19 particles with the Yukawa repulsion exp(−5r)/r in a periodic 3D cell

19 identical classical particles lie in a periodic cell of volume 19, which is a right prism over a 60° rhombus, with c/a = √(8/3). They and their images interact by v(r) = exp(−5r)/r. Enclose e₀, the least value of the energy per particle e.

Bounds, including those on the frustration, are rounded outwards (lower ones down, upper ones up). Gaps come from the printed bounds.

The edges are 2.377, 2.377, 3.882, and the wave exp(2πik·x) with indices (n₁ n₂ n₃) has k² = q/135.635, where q = 32n₁² + 32n₂² + 9n₃² − 32n₁n₂. Take Ewald's split v = s + w with s = ∫ exp(−τr²) exp(−6.25/τ) dτ/√(πτ) over τ > π, and let a hat denote the Fourier transform. Then e = b + ½ Σ s(r) + ½ Σ m ŵ(k). The first sum is over a particle's partners and images, averaged over particles, and the second over k ≠ 0, with m = |Σ exp(2πik·x)|²/361. The constant is b = [ŵ(0) − w(0)]/2 = 0.012788. Both sums are nonnegative, so e₀ ≥ 0.01278.

A Bravais lattice fits if its reciprocal basis has integer indices with determinant ±19. The best found are:
basis | q | first three r (partners) | ½ Σ s | ½ Σ m ŵ | e, at most
(1 −1 −2) (2 2 1) (1 0 4) | 132, 137, 176 | 0.983 (2), 1.029 (2), 1.11 (2) | 0.00697 | 0.00331 | 0.02307
(1 2 −1) (1 0 4) (1 −1 −3) | 105, 176, 177 | 0.966 (2), 0.993 (2), 1.074 (2) | 0.008085 | 0.003905 | 0.02478
(1 0 3) (2 2 −1) (1 −1 −3) | 113, 137, 177 | 0.917 (2), 1.014 (2), 1.131 (2) | 0.00885 | 0.00393 | 0.02557
(1 0 3) (1 −1 −2) (2 2 −3) | 113, 132, 209 | 0.899 (2), 1.074 (2), 1.154 (2) | 0.009001 | 0.003962 | 0.02576
The best of 304 numerical descents is lower by 0.00071. A particle's nearest partners average 0.63 at 0.98, 0.95 at 1.02–1.03, 2.84 at 1.05–1.07, 1.58 at 1.09, 0.95 at 1.11–1.13 and 1.58 at 1.14–1.17, and its verified energy gives e₀ ≤ 0.02236.

Following Delsarte and Yudin, move a function g(x) = Σ g_k cos(2πk·x)/19 from the first sum to the second. Both stay nonnegative if g lies below s summed over images and g_k ≥ −ŵ(k), and the bound rises by [g₀ − g(0)]/2. Linear programs find g, and Taylor bounds on boxes prove the inequality. Gaps are relative to the 0.00957 between b and the upper bound. Unused waves have g_k = 0, so their ½ Σ m ŵ is dropped, which is listed for the best trial on the same scale. The relaxed (dual) optimum can give an unused wave an impossible m ≤ −0.002, and the first with k² < 5.5 is named.
q up to | waves | lower bound | gap | dropped | violated | seconds
41 | 22 | 0.01461 | 81% | 32% | m(1 1 2) = −0.29 | 0.2
96 | 42 | 0.01665 | 60% | 31% | m(2 1 1) = −0.23 | 0.5
164 | 110 | 0.01932 | 32% | 6.9% | m(2 1 4) = −0.0061 | 0.3
324 | 312 | 0.02098 | 14% | under 0.1% | m(2 2 5) = −0.015 | 0.4
497 | 572 | 0.02109 | 13% | under 0.1% | m(3 3 5) = −0.025 | 1.4
656 | 844 | 0.02109 | 13% | under 0.1% | m(2 2 8) = −0.17 | 2.6
So 0.02109 ≤ e₀ ≤ 0.02236.

Some waves of the best certificate, with m averaged over those related by symmetry (uncertified; 0 means zero within the solvers' tolerance):
indices | number | q | k | ŵ | ŵ + g_k | m, relaxed | m, trial
(0 0 1) | 2 | 9 | 0.258 | 0.0505 | 0.0731 | 0 | 2×10⁻⁵
(1 1 0) | 6 | 32 | 0.486 | 0.0239 | 0.0346 | 0 | 0.00056
(0 0 2) | 2 | 36 | 0.515 | 0.0210 | 0.0312 | 0 | 0.0003
(1 1 1) | 12 | 41 | 0.550 | 0.0180 | 0.0256 | 0 | 0.00087
(1 1 2) | 12 | 68 | 0.708 | 0.00794 | 0.0103 | 0 | 0.0013
(0 0 3) | 2 | 81 | 0.773 | 0.00542 | 0.00705 | 0 | 0.0028
(2 1 0) | 6 | 96 | 0.841 | 0.00351 | 0.00272 | 0 | 0.0034
(2 1 1) | 12 | 105 | 0.880 | 0.00272 | 0.00181 | 0 | 0.0065
(1 1 3) | 12 | 113 | 0.913 | 0.00217 | 0.00165 | 0 | 0.0097
(2 2 0) | 6 | 128 | 0.971 | 0.00142 | 5.5×10⁻⁵ | 0 | 0.018
(2 1 2) | 12 | 132 | 0.987 | 0.00127 | 0.00017 | 0 | 0.043
(2 2 1) | 12 | 137 | 1.005 | 0.00111 | 0 | 0.16 | 0.12
(0 0 4) | 2 | 144 | 1.030 | 0.000914 | 3.9×10⁻⁵ | 0 | 0.056
(2 2 2) | 12 | 164 | 1.100 | 0.000529 | 0 | 0.19 | 0.26
(1 1 4) | 12 | 176 | 1.139 | 0.000383 | 0 | 0.18 | 0.035
(2 1 3) | 12 | 177 | 1.142 | 0.000372 | 0 | 0.20 | 0.047
(2 2 3) | 12 | 209 | 1.241 | 0.000158 | 0 | 0.16 | 0.33
(3 2 0) | 12 | 224 | 1.285 | 0.000106 | 0 | 0.18 | 0.051
(0 0 5) | 2 | 225 | 1.288 | 0.000104 | 0 | 0.21 | 0.71
(3 2 1) | 24 | 233 | 1.311 | 8.39×10⁻⁵ | 0 | 0.027 | 0.028
Over all waves, and from unrounded values, the trial's ½ Σ (ŵ + g_k) m is 50% of the gap, with 11% from (1 1 1), and its pairs' s − g is the rest.

The infinite fcc crystal has e = 0.02063. This cell provably frustrates it, by between 0.00046 and 0.0018 per particle.